The 4fσ level of SN²²⁺ at R = 0.6 bohr

An electron in ℝ³ has H = −½Δ − 16/r_A − 7/r_B in atomic units, with A and B fixed 0.6 apart. In ξ = (r_A+r_B)/0.6 and η = (r_B−r_A)/0.6, 4fσ has axial angular momentum m = 0, no node in ξ and 3 nodes in η. We enclose the 4fσ eigenvalue E.

Bounds are rounded outwards (lower ones down, upper ones up). Gaps and percentages come from the printed numbers, unless stated otherwise.

At R = 0 the level is the 4f state of charge 23, at −529/32. 1sσ, 2pσ, 3dσ and 4fσ never cross, so at large R they end at −128 (n = 1 on A), −32 (n = 2 on A), −49/2 (n = 1 on B) and −128/9 (n = 3 on A), 4fσ with parabolic numbers n₁ = 0, n₂ = 2.

With E = −(50/9)p², 2r_Ar_B(H−E) splits into
X = −∂(ξ²−1)∂ + p²(ξ²−1) − 13.8ξ on ξ > 1 and Y = −∂(1−η²)∂ + p²(1−η²) − 5.4η on |η| < 1.
Let α be X's lowest eigenvalue, and β Y's fourth. Both grow with p, and they cancel at the p of 4fσ. So any p and λ with α ≥ λ ≥ −β prove E ≥ −(50/9)p², and the reverse inequalities prove the reverse.

For a lower bound take p = 1.9 and λ = −14.05, and put ν = 13.8/2p = 69/19 and x = 3.8(ξ−1). Expand in Laguerre functions, f = e^(−x/2) Σ cₖLₖ(x). X is the diagonal 7.6(k+1/2) − ν(ν−1) − 13.8, plus D†D with D = x d/dx + x/2 − 50/19. D†D is a sum of squares that link neighbouring k. Dropping the squares that reach k ≥ 3 can only lower X + 14.05. It leaves a diagonal tail ≥ 17.2 and this form, exact in the proof and rounded here:
−5.507c₀² + 2.093c₁² + 9.693c₂² + (2.632c₀ + c₁)² + (1.632c₁ + 2c₂)².
Gaussian elimination, here and below on the exact form, gives the pivots 1.42 (c₀), 0.873 (c₁), 1.49 (c₂). Each negative one counts an eigenvalue under λ, and with no negative pivot, α ≥ −14.05.

On series Σ (2l+1)uₗPₗ(η) of Legendre polynomials, Y − 14.05 has the form Σ [(2l+1)(l²+l−19.45)uₗ² + 5.4(l+1)(uₗ−uₗ₊₁)² + 3.61(l+1)(l+2)(uₗ−uₗ₊₂)²/(2l+3)]. Dropping the squares that reach l ≥ 7 leaves a tail ≥ 36.55 and this symmetric 7×7 band matrix:
l | diagonal | to l+1 | to l+2 | pivot
0 | −11.64 | −5.4 | −2.407 | −11.6
1 | −31.82 | −10.8 | −4.332 | −29.3
2 | −31.65 | −16.2 | −6.189 | −28.0
3 | −1.996 | −21.6 | −8.022 | 6.45
4 | 69.58 | −27 | −9.845 | 18.8
5 | 183.5 | −32.4 | – | 41.7
6 | 335.4 | – | – | 248
With 3 negative pivots, β ≥ 14.05 and E ≥ −(50/9)(1.9)² ≥ −20.06.

For an upper bound keep every square, but set the coefficients with k ≥ 3 or l ≥ 7 to zero, which can only raise α and β. At p = 1.89, λ = −14.09 and ν = 230/63, X + 14.09 gives
−5.608c₀² + 1.952c₁² + 9.512c₂² + (2.651c₀ + c₁)² + (1.651c₁ + 2c₂)² + (0.6508c₂)²,
which is about −0.52 at (c₀, c₁, c₂) = (7, −4, 1), so α < −14.09. Y − 14.09 gives Σ [(2l+1)(l²+l−19.49)uₗ² + 5.4(l+1)(uₗ−uₗ₊₁)² + 3.5721(l+1)(l+2)(uₗ−uₗ₊₂)²/(2l+3)]:
l | diagonal | to l+1 | to l+2 | pivot
0 | −11.71 | −5.4 | −2.381 | −11.7
1 | −31.98 | −10.8 | −4.287 | −29.5
2 | −31.95 | −16.2 | −6.124 | −28.3
3 | −2.405 | −21.6 | −7.938 | 5.96
4 | 69.06 | −27 | −9.742 | 13.6
5 | 194.5 | −32.4 | – | −11.9
6 | 385.9 | – | – | 784
With 4 negative pivots, β < 14.09 and E < −19.84.

Keeping N Laguerre and L Legendre terms, and tuning p, gives these bounds on E. The spreads are the distances between the two bounds on α, and on β, at the true p.
N | L | α spread | β spread | lower | upper | gap/(−E) | time
0 | 0 | – | – | −95.8 | none | – | 7 ms
2 | 5 | 0.7 | 1 | −23.4 | −19.2 | 21% | 10 ms
3 | 7 | 0.005 | 0.01 | −19.940 | −19.906 | 0.17% | 7 ms
4 | 9 | 9×10⁻⁶ | 1×10⁻⁵ | −19.910691 | −19.910650 | 0.00021% | 6 ms
5 | 11 | 1×10⁻⁷ | 2×10⁻⁹ | −19.91065862 | −19.91065829 | 1.7×10⁻⁶% | 7 ms
The first row, with no squares, solves 2p + 6.9/p − 47.61/p² = 7.2. With long cuts but one whole group of squares omitted, the bound is −40.0 without 5.4(1−η) (101% too low), −30.0 without D†D (51% too low) and −26.3 without p²(1−η²) (32% too low).

Uncertified, the eigenfunctions of X and Y for 4fσ have ⟨ξ⟩ = 1.669, ⟨ξ²⟩ = 3.076, ⟨η⟩ = −0.105 and ⟨η²⟩ = 0.496. So ⟨1/r_A⟩ = (10/3)(1.669 − 0.105)/(3.076 − 0.496) = 2.02, ⟨1/r_B⟩ = (10/3)(1.669 + 0.105)/(3.076 − 0.496) = 2.29. Their unrounded values give ⟨−½Δ⟩ = 28.5 and, by the virial theorem, dE/dR = −14.

Changing the number of ξ nodes from 0, cuts that reach a gap of 0.01% before rounding give:
level | ξ, η nodes | p | N | L | E
4fσ | 0, 3 | 1.9 | 4 | 8 | [−19.912, −19.910]
5fσ | 1, 3 | 1.5 | 5 | 8 | [−12.276, −12.275]
6fσ | 2, 3 | 1.2 | 6 | 8 | [−8.3057, −8.3055]
7fσ | 3, 3 | 1.0 | 9 | 7 | [−5.9911, −5.9905]
8fσ | 4, 3 | 0.90 | 14 | 7 | [−4.5246, −4.5243]
Written as −529/(2(n−δ)²), their midpoints have the quantum defects δ ≈ 0.355, 0.358, 0.357, 0.355 and 0.354.